Is there a complete gap above band 5 of a tetragonal lattice with space group P4₂22?

An atom in the infinite continuum has H = −∇² + V with

V = 0.5 (cos x + cos y) − 0.6 (cos x cos z − cos y cos z) − 0.6 sin x sin y sin z.

The coordinates are the phases bᵢ·r of the cell's reciprocal basis, so ∇² = ∂x² + ∂y² + 0.75∂z², with energies in units of ħ²b₁²/2m. Reciprocal vectors G = (h, j, l) have integer entries, and |G|² = h² + j² + 0.75l². Bound Δ = min E₆(k) − max E₅(k), over the whole Brillouin zone of the primitive cell.

Bounds are rounded outwards (lower ones down, upper ones up), and squared distances are rounded up. Percentages and bounds on Δ come from the printed numbers, unless marked “before rounding” or “by slope”.

Term by term V ≥ −(0.5×2 + 0.6×2 + 0.6×1) = −2.8, and subdividing the cell proves V ≥ v = −1.21.

Symmetry and time reversal leave 1/16 of the zone, a polyhedron with corners Γ = (0, 0, 0), Z = (0, 0, 1/2), X = (1/2, 0, 0), R = (1/2, 0, 1/2), M = (1/2, 1/2, 0) and A = (1/2, 1/2, 1/2), where |k|² ≤ 11/16. Plane waves up to a cutoff give upper bounds. On the rest H(k) ≥ d(G) = (|G| − |k|max)² − 1.21. If every d exceeds 1.2, subtracting Σ V|G⟩⟨G|V/(d − 1.2) over them (Schur) gives a lower matrix, whose levels below 1.2 are lower bounds at every k. Where a coarse search puts the edges, the two matrices give:

G² up to | waves | least d | E₅ at R | E₆ at Γ
3 | 29 | (√4 − 0.829)² − 1.21 ≈ 0.2 | ≤ 0.9629, no lower bound | ≤ 0.8607, no lower bound
5.75 | 81 | (√6.75 − 0.829)² − 1.21 ≈ 1.9 | [0.8767, 0.9030] | [0.8300, 0.8385]
9.75 | 147 | (√10 − 0.829)² − 1.21 ≈ 4.2 | [0.8950, 0.8967] | [0.83680, 0.83705]
14.75 | 277 | (√15.75 − 0.829)² − 1.21 ≈ 8.6 | [0.895796, 0.895820] | [0.8369524, 0.8369564]

With 277 waves, the symmetry points and corners show that Δ ≤ 0.837 − 0.8957 = −0.0587:

k | levels for V = 0 | lower bands, roughly | E₅ | E₆
Γ | 0, 3/4 (×2), 1 (×4) | −0.309, 0.271, 0.473, 0.748 | [0.7479, 0.7480] | [0.8369, 0.8370]
Z | 3/16 (×2), 19/16 (×8) | −0.135, −0.135, 0.773, 0.840 | [0.8399, 0.8400] | [0.9239, 0.9240]
X | 1/4 (×2), 1 (×4) | −0.211, 0.150, 0.448, 0.558 | [0.7854, 0.7855] | [0.9884, 0.9885]
R | 7/16 (×4), 23/16 (×8) | −0.088, 0.043, 0.195, 0.634 | [0.8957, 0.8959] | [0.9197, 0.9198]
M | 1/2 (×4), 5/4 (×8) | −0.091, 0.201, 0.201, 0.625 | [0.6376, 0.6377] | [0.9166, 0.9167]
A | 11/16 (×8) | 0.093, 0.093, 0.198, 0.283 | [0.6920, 0.6921] | [0.9155, 0.9157]

In between, use that H(k) − |k|² is affine in k. Cut the domain into eight cells and freeze the five lowest states of each centre. Their top Ritz value is at least E₅ and convex in k, so the corners prove E₅ ≤ 1.0813:

corners (worst 6 cells) | top Ritz value there
(1/4, 1/4, 1/4), X, R, A | 0.9267, 1.0813, 0.9456, 0.8423
Γ, Z, R, (1/4, 1/4, 1/4) | 1.0716, 1.0145, 1.0774, 1.0034
(1/4, 1/4, 1/4), Z, R, (1/4, 1/4, 1/2) | 0.9086, 1.0627, 0.9871, 0.7796
(1/4, 0, 1/4), X, R, (1/4, 1/4, 1/4) | 0.8570, 0.9364, 1.0301, 0.9484
(1/4, 1/4, 1/4), X, M, A | 0.9285, 0.9913, 0.9479, 1.0037
Γ, X, (1/4, 0, 1/4), (1/4, 1/4, 1/4) | 0.8533, 0.9019, 0.8575, 0.9732

For E₆, cut the domain afresh, and in each cell add to the lower matrix a large multiple of the projector on the centre's five lowest states. That has rank five, so the least eigenvalue μ is still at most E₆. For any point c, μ − |k − c|² is concave in k, so its least value at the corners bounds the whole cell. With rounded entries this gives E₆ ≥ 0.6145:

corners (worst 6 cells) | μ there | c | squared distance to c | least difference
Γ, Z, R, (1/4, 1/4, 1/4) | 0.6897, 0.8232, 0.7720, 0.8911 | (0.2, 0, 0.2) | 0.0700, 0.1075, 0.1575, 0.0669 | 0.6145
Γ, X, R, (1/4, 1/4, 1/4) | 0.7644, 0.9061, 0.7012, 0.8414 | (0.29, 0, 0.29) | 0.1472, 0.1072, 0.0772, 0.0653 | 0.6172
(1/4, 1/4, 1/4), X, R, (1/2, 1/4, 1/4) | 0.9037, 0.6395, 0.9043, 0.9490 | X | 0.1719, 0, 0.1875, 0.1094 | 0.6395
(1/4, 1/4, 1/4), (1/2, 1/4, 1/4), M, A | 0.9081, 0.9477, 0.6407, 0.8357 | M | 0.1719, 0.1094, 0, 0.1875 | 0.6407
Γ, X, M, (1/4, 1/4, 1/4) | 0.7841, 0.8858, 0.7680, 0.8659 | (0.26, 0.26, 0) | 0.1352, 0.1252, 0.1152, 0.0471 | 0.6489
(1/4, 1/4, 1/4), Z, R, A | 0.9008, 0.8114, 0.9069, 0.7816 | (0.26, 0.26, 0.5) | 0.0471, 0.1352, 0.1252, 0.1152 | 0.6664

Conversely, E₅ ≥ 0.9059 at about (0.055, 0.055, 0.422), found by the bisection below, and E₆ ≤ 0.8369564 at Γ, so Δ ≤ −0.0689436. The slack is the distance to that, as a share of its size. Now bisect the worst cell repeatedly, each half keeping its parent's bound if that is better. Here the corner values and distances aren't rounded. For comparison, the last column uses only that √(E + 1.21) has slope at most 1 in k, with at least as many cells.

cells | max E₅ ≤ | min E₆ ≥ | Δ ≥ | slack | time | Δ ≥, by slope
3 + 3 | 1.5681 | 0.4157 | −1.1524 | 1572% | 0.8 s | −2.5384
8 + 8 | 1.0813 | 0.6176 | −0.4637 | 573% | 2.2 s | −1.9095
40 + 40 | 0.9790 | 0.8018 | −0.1772 | 157% | 12 s | −1.0560
200 + 200 | 0.9203 | 0.8339 | −0.0864 | 25% | 64 s | −0.5553
800 + 800 | 0.9070 | 0.8369 | −0.0701 | 1.7% | 240 s | −0.3065

So −0.0701 ≤ Δ ≤ −0.0689436, and the bands overlap. Before rounding, the cutoff's uncertainty in the two levels behind the upper bound makes up 1.0% of this interval. Discarding the cells whose bounds rule them out puts the minimum within 0.014 of Γ, up to symmetry. The symmetry points and corners alone overestimate Δ by at least 0.8369 − 0.8959 + 0.06894 = 0.00994.

The same proof at other depths gives:

V scaled by | max E₅ | min E₆ | Δ
0.5 | [1.1969, 1.1989] | [0.8129, 0.8131] | [−0.3860, −0.3838]
1 | [0.9059, 0.9070] | [0.8369, 0.8369564] | [−0.0701, −0.0689436]
1.5 | [0.6798, 0.6924] | [0.5551, 0.5591] | [−0.1373, −0.1207]
2 | [0.4122, 0.4261] | [0.2114, 0.2133] | [−0.2147, −0.1989]